Frustrating spins 1/2 and 5/2 on a pair of butterflies linked at the wing tips

Sites 1, 2, 5, 6 have spin s = 5/2; sites 3, 4, 7, 8 have spin s = 1/2. H = Σ J Sᵢ·Sⱼ over 12 bonds:
J = 1 on 1–3, 1–4, 2–3, 2–4, 5–7, 5–8, 6–7, 6–8
J = −1 on 4–8
J = x on 1–2, 3–7, 5–6
As x rises from 0, bound the first point x* at which the ground state's total spin changes.

Bounds are rounded outwards (lower ones down, upper ones up), and the intercepts and slopes of the states' lines are rounded up. Percentages come from the printed bounds.

Write H = A + xB. For x ≤ 0, Lieb–Mattis applies to the sublattices {1,2,5,6} and {3,4,7,8}, of spins 4×5/2 = 10 and 4×1/2 = 2, so S = 8. Let E be the lowest energy with S = 8, and F that of the other 12 sectors. Certified diagonalization (0.2 s) gives, at x = 0:
S | multiplets | energy ≥ | slope ⟨B⟩ ≤
4 | 360 | −11.927 | 12.406
5 | 316 | −11.977 | 12.457
6 | 244 | −12.035 | 12.517
7 | 168 | −12.100 | 12.586
8 | 104 | −12.172 | 12.664
9 | 56 | −7.219 | 12.710
10 | 24 | −2.100 | 12.642
11 | 7 | 3.749 | 12.751
The 5 sectors left out have energy ≥ −11.886.

Split B into solvable pieces:
  S₁·S₂ ≥ −(5/2)×(5/2 + 1) = −8.75; likewise S₅·S₆
  S₃·S₇ ≥ −(1/2)×(1/2 + 1) = −0.75
So B ≥ −2×8.75 − 0.75 = −18.25. By Weyl, F ≥ −12.1 − 18.25x while E's state at x = 0 gives E ≤ −12.171 + 12.664x, so x* ≥ 0.071/30.914 ≥ 0.00229.

E and F are concave, so they lie above their chords and below their states' lines ⟨A⟩ + x⟨B⟩. The spin holds while one of E's lines is under F's chords, and has changed once one of F's lines is under E's chords. A coarse scan first finds the spin changed at x = 0.5, so start there.
x = 0.5: E ≥ −5.844 with line −12.168 + 12.65x, and F ≥ −11.823 (S = 2) with line −6.089 − 11.465x.
  −12.171 + 12.664x minus F's chord is −0.071 at 0 and 5.984 at 0.5, so x* ≥ 0.5×0.071/6.055 ≥ 0.0058.
  −6.089 − 11.465x minus E's chord is 6.083 at 0 and −5.9775 at 0.5, so x* ≤ 0.5×6.083/12.0605 ≤ 0.26.
x = 0.1: E ≥ −10.906 with line −12.171 + 12.662x, and F ≥ −10.842 (S = 7) with line −12.099 + 12.582x.
  [0, 0.1] is safe: at worst, at 0.1, −10.904 < −10.842.
  −12.171 + 12.662x minus F's chord is −0.0628 at 0.1 and 5.983 at 0.5, so x* ≥ 0.1 + 0.4×0.0628/6.0458 ≥ 0.10.
x = 0.2: E ≥ −9.64 with line −12.171 + 12.659x, and F ≥ −9.634 (S = 7) with line −11.163 + 7.649x.
  [0.1, 0.2] is safe: at worst, at 0.2, −9.639 < −9.634.
  −12.171 + 12.659x minus F's chord is −0.0052 at 0.2 and 5.9815 at 0.5, so x* ≥ 0.2 + 0.3×0.0052/5.9867 ≥ 0.2002.
  −11.163 + 7.649x minus E's chord is 0.0068 at 0.2 and −1.4945 at 0.5, so x* ≤ 0.2 + 0.3×0.0068/1.5013 ≤ 0.2014.
x = 0.202: E ≥ −9.6144 with line −12.1713 + 12.6583x, and F ≥ −9.6234 (S = 6) with line −10.1564 + 2.6391x.
  −12.1713 + 12.6583x minus F's chord is −0.00564 at 0.2 and 0.0090766 at 0.202, so x* ≥ 0.2 + 0.002×0.00564/0.0147166 ≥ 0.2007.
  −10.1564 + 2.6391x minus E's chord is 0.01142 at 0.2 and −0.0089018 at 0.202, so x* ≤ 0.2 + 0.002×0.01142/0.0203218 ≤ 0.2012.

So 0.2007 ≤ x* ≤ 0.2012. The width is 0.25% of the lower end, and Weyl's bound reached 1.1% of that end. To first order in x, S = 7 would cross at (−12.1 + 12.172)/(12.664 − 12.586) ≈ 0.923. Classical spins start to cant near 0.200. Further diagonalization finds a ground state with S = 6 at x = 0.202; S = 2 at x = 0.5; S = 0 at x = 1; S = 1 at x = 1.5, 2, 3, 5 and 10.